Onsager's bound for 8 ions in an anisotropic harmonic trap

8 classical point ions move in three dimensions, each of charge q = 1. A pair at distance r has the energy qq′/r, and the trap gives each particle (2x² + 3y² + 4z²)/2. Enclose the lowest energy E₀.

Bounds are rounded outwards (lower ones down, upper ones up), and the balanced spring constants down. Gaps come from the printed bounds.

Onsager's idea is to smear each charge over a ball of radius a. By Newton's theorem that can only lower the repulsions, and it adds the self-energy 3q²/(5a). The result is a charged fluid, whose energy is convex in its density, so it can't lie below the fluid's equilibrium.

The fluid. A uniform ellipsoid with charge Q = 8 cancels the trap if its semi-axes have the product 3Q/9 = 8/3 and its depolarizing factors are 2/9, 1/3 and 4/9. The semi-axes X, Y, Z = 1.8698, 1.3546, 1.0529 balance spring constants of 1.9998, 2.9998, 3.9998, just below the true ones, which keeps the bound valid. Its energy is 0.9Q² R_F(X², Y², Z²) = 57.6 × 0.7054332 ≈ 40.6330, with Carlson's elliptic integral.

Smearing also raises a particle's trap energy by (9/10)qa². The two costs are least at a³ = (1/3)q, when the ball has the fluid's density, and then total 0.9q²/a. So a = 0.6934, and with the unrounded a each particle costs 1.298025. Subtracting 10.3842 gives E₀ ≥ 30.248.

The best of 300 numerical descents gives 30.248 ≤ E₀ ≤ 30.578. Smearing adds 0.7692 to each of its second moments Σqx², which the table compares with the fluid's.
axis | fluid's edge | farthest particle | fluid's moment | crystal's | smeared crystal's
x | 1.87 | 1.32 | 5.594 | 4.908 | 5.677
y | 1.35 | 0.77 | 2.936 | 2.367 | 3.136
z | 1.05 | 0.65 | 1.774 | 0.8676 | 1.637

Overlapping balls account for 12.0% of the gap (uncertified, from unrounded values): 17 pairs within 1.39, the closest at 1.06. The rest is the smeared crystal's energy above the fluid's. Relative to the correlation energy, 10.06, by which the crystal undercuts the 40.6330 of the fluid, the gap is 3.3%. Other shapes, each at its best size, do no better:
smearing | lower bound | gap
hollow spheres | 29.730 | 8.4%
Gaussian clouds | 29.896 | 6.8%

By the virial theorem the trap holds a third of E₀, so in any ground state its energy is between 10.082 and 10.193.